A moment hierarchy for spins 3/2 on a pair of 6-rings joined through a linking site

All 13 sites have spin s = 3/2. H = Σ J Sᵢ·Sⱼ over 14 bonds:
J = 1 on 1–2, 1–6, 1–13, 2–3, 3–4, 4–5, 5–6, 7–8, 7–12, 7–13, 8–9, 9–10, 10–11, 11–12
It has 6.7×10⁷ states and 8 site symmetries. Enclose its ground-state energy E₀.

Bounds are rounded outwards (lower ones down, upper ones up). Gaps and percentages come from the printed bounds.

Luttinger–Tisza. As a matrix, J + diag(μ) ⪰ 0 for μ = 3 on {1,7} and 2 on {2…6,8…13}. Then H + ½Σ μSᵢ² is a sum of squares, and E₀ ≥ −½Σ μ s(s+1) = −½(2×3×3.75 + 11×2×3.75) ≥ −52.500. With s² instead, unentangled states have ⟨H⟩ ≥ −31.500.

Or split H into solvable pieces and their symmetry images, and add up the minima. S(A) sums the spins on the sites A:
  S₁·S(2,6,13) ≥ −(3/2)×(9/2 + 1) = −8.25; likewise S₇·S(8,12,13)
  S₃·S(2,4) ≥ −(3/2)×(3 + 1) = −6; likewise S₅·S(4,6), S₉·S(8,10) and S₁₁·S(10,12)
So E₀ ≥ −2×8.25 − 4×6 = −40.5. Luttinger–Tisza's optimum would make S₁·S(2,6,13) ≈ −11.2, below its minimum.

Matrix-product states of spin 3/2 keeping 10, 30 and 100 multiplets (1 s) certify E₀ ≤ −38.798, −38.819 and −38.819. From below, minimize ⟨H⟩ over moments that obey ⟨O†O⟩ ≥ 0 for O in a growing span of operators, and two commutator conditions that any ground state meets. Quadratics are Sᵢ·Sⱼ, Sᵢ×Sⱼ and the symmetric traceless tensors SᵢᵃSⱼᵇ (also with i = j). Gaps are relative to the best trial energy, −38.819:
  the identity and the 13 spins, which is Luttinger–Tisza with the best μ (23 moments, <0.1 s): E₀ ≥ −52.500, gap 35%
  + quadratics on the 14 bonds (134 moments, <0.1 s): E₀ ≥ −39.690, gap 2.2%
  + quadratics on 31 pairs within distance 2 (317 moments, 0.2 s): E₀ ≥ −39.192, gap 0.96%
  + quadratics on all 78 pairs (632 moments, 0.7 s): E₀ ≥ −39.044, gap 0.58%
  + ⟨[H, Sᵢ·Sⱼ×Sₖ]⟩ = 0 (632 moments, 0.6 s): E₀ ≥ −39.018, gap 0.51%
  + ⟨[O†, [H, O]]⟩ ≥ 0 (632 moments, 2 s): E₀ ≥ −38.976, gap 0.40%
  + Sᵢ(Sⱼ·Sₖ) and Sᵢ·Sⱼ×Sₖ on connected sites (1169 moments, 3 s): E₀ ≥ −38.855, gap 0.093%
So −2.9889 ≤ E₀/13 ≤ −2.9860. Entanglement gains at least −31.5 + 38.819 = 7.319, and the enclosure's width, 0.036, is 0.49% of that.

The quadratics gain 13.456 in reaching −39.044. That bound falls to −39.911 (6% of the gain lost) without Sᵢ·Sⱼ, falls to −45.984 (52% of the gain lost) without Sᵢ×Sⱼ and falls to −39.061 (under 1% of the gain lost) without the tensors.

Uncertified mean ⟨Sᵢ·Sⱼ⟩ in the last relaxation (trial state in brackets), for 31 of the 78 pairs:
  distance 1: −2.63 (−2.63) on 4 pairs like 1–2, −2.62 (−2.61) on 2 pairs like 1–13, −2.92 (−2.91) on 4 pairs like 2–3, −2.86 (−2.85) on 4 pairs like 3–4
  distance 2: 1.95 (1.96) on 4 pairs like 1–3, 1.69 (1.69) on 1–7, 2.06 (2.06) on 4 pairs like 2–4
  distance 3: −1.87 (−1.88) on 2 pairs like 1–4
  distance 4: 1.33 (1.34) on 4 pairs like 1–9
  distance 5: −1.30 (−1.32) on 2 pairs like 1–10
The pieces' gap of 4.3% arises as the trial state's unrounded correlations give S₁·S(2,6,13) ≈ −7.88 against −8.25 and S₃·S(2,4) ≈ −5.77 against −6.

With ⟨H⟩ at most the trial energy, quadratics and commutators certify that in any ground state ⟨Sᵢ·Sⱼ⟩, averaged over the 2 pairs like 1–13, is in [−2.73, −2.45], below the unentangled limit −2.25. Likewise 2.8 ≤ S(S+1) ≤ 5, so the total spin is 3/2. As no loop is frustrated, Lieb–Mattis agrees.